Free energy of a sixteen-vertex model on the square lattice

Each edge of the infinite square lattice is empty (0) or carries a bond (1). A vertex has Boltzmann weight 2 with one bond or three bonds; 3 with two bonds at a right angle; and is otherwise forbidden. Bound κ = lim Z^(1/N), where Z sums these weights on a rectangle of N vertices, with the outgoing edges free. The free energy per vertex is −kT ln κ.

Bounds are rounded outwards (lower ones down, upper ones up), and the gaps between them come from the printed numbers.

Let λₙ and μₙ be the growth factors of Z per row on an open strip and on a cylinder, with rows of n vertices. Building Z column by column instead uses a matrix S that is symmetric, because the weights are mirror symmetric. Rayleigh's principle for S, with half of a strip as trial vector, gives κ^(n−m) ≥ λₙ/λₘ for even m < n, and tr Sⁿ gives κⁿ ≤ μₙ for even n (Calkin–Wilf).

Each growth factor is the top eigenvalue of a transfer matrix T, in which a row stands for the n edges that lead to the next. Rows equivalent under spatial symmetry or exchanging 0 with 1 form one class. Entry (i, j) sums the weights of all rows of class j that can follow one of class i. Rows that are forbidden, or that nothing can follow, are left out.

With no vertices a row is one free edge, so λ₀ = 2.
Strip of 1, on 0 alone: λ₁ = 14.
Strip of 2, on 00, 01: T = [58 40; 40 58], so λ₂ = 98.
Cylinder of 2, joined both ways round, on 00, 01: T = [34 24; 24 34], so μ₂ = 58.
Strip of 3, on 000, 001, 010: T = [266 280 140; 140 406 140; 140 280 266], so λ₃ = 686.
Cylinder of 3, on 000, 001: T = [124 192; 64 252], so μ₃ = 316.
Strip of 4, on 0000, 0001, 0010, 0011, 0101, 0110: T = [1282 1160 1160 400 400 400; 580 1682 800 580 580 580; 580 800 1682 580 580 580; 400 1160 1160 1282 400 400; 400 1160 1160 400 1282 400; 400 1160 1160 400 400 1282], so λ₄ = 4802.
Cylinder of 4, on 0000, 0001, 0011, 0101: T = [658 1200 416 208; 300 1282 600 300; 208 1200 866 208; 208 1200 416 658], so μ₄ = 2482.
Strip of 5, on 00000, 00001, 00010, 00011, 00100, 00101, 00110, 01001, 01010, 01110: T = [6314 5320 5320 2800 2660 2800 2800 2800 1400 1400; 2660 7714 2800 4060 1400 4060 2800 4060 1400 2660; 2660 2800 7714 4060 1400 2800 4060 4060 2660 1400; 1400 4060 4060 8974 1400 4060 4060 2800 1400 1400; 2660 2800 2800 2800 6314 5320 5320 2800 1400 1400; 1400 4060 2800 4060 2660 7714 2800 4060 2660 1400; 1400 2800 4060 4060 2660 2800 7714 4060 1400 2660; 1400 4060 4060 2800 1400 4060 4060 8974 1400 1400; 1400 2800 5320 2800 1400 5320 2800 2800 6314 2660; 1400 5320 2800 2800 1400 2800 5320 2800 2660 6314], so λ₅ = 33614.

Each eigenvalue lies between a Rayleigh quotient and the largest ratio (Tv)ᵢ/vᵢ of a positive vector (Collatz–Wielandt), and what follows uses those enclosures unrounded, or the exact values. The table skips some odd n, takes the best m, and gives the least gap so far in ln κ over the estimated entropy, Δ ≈ 1.08 per vertex.
n | m | κ ≥ | κ ≤ | gap/Δ | time
1 | 0 | 7.0000 | – | – | <0.01 s
2 | 0 | 7.00000000 | 7.61577311 | 7.8% | <0.01 s
3 | 2 | 7.0000 | – | 7.8% | <0.01 s
4 | 2 | 7.0000 | 7.0584 | 0.77% | <0.01 s
5 | 4 | 7.0000 | – | 0.77% | <0.01 s
6 | 4 | 6.9999 | 7.0073 | 0.097% | <0.01 s
8 | 6 | 6.99999 | 7.00100 | 0.013% | <0.01 s
10 | 8 | 6.99999 | 7.00015 | 0.0020% | <0.01 s
12 | 10 | 6.999999 | 7.000023 | 0.00030% | 0.03 s
14 | 12 | 6.9999999 | 7.0000036 | 4.8×10⁻⁵% | 0.1 s
16 | 14 | 6.99999999 | 7.00000057 | 7.5×10⁻⁶% | 0.7 s

Parity matters here: μ₃^(1/3) = 6.811 is below κ.

Altogether 7.00000000 ≤ κ ≤ 7.00000057, so 1.945910149 ≤ ln κ ≤ 1.945910231. With all weights raised to the powers 1 ∓ 0.001, μ₁₆ gives κ ≤ 6.99393491 and κ ≤ 7.00607177. As ln κ is convex in that power, chords to κ ≥ 7.00000000 bound its slope, the mean log weight per vertex: 0.86681 ≤ ⟨ln w⟩ ≤ 0.86702. So the entropy has 1.07889 ≤ ln κ − ⟨ln w⟩ ≤ 1.07911.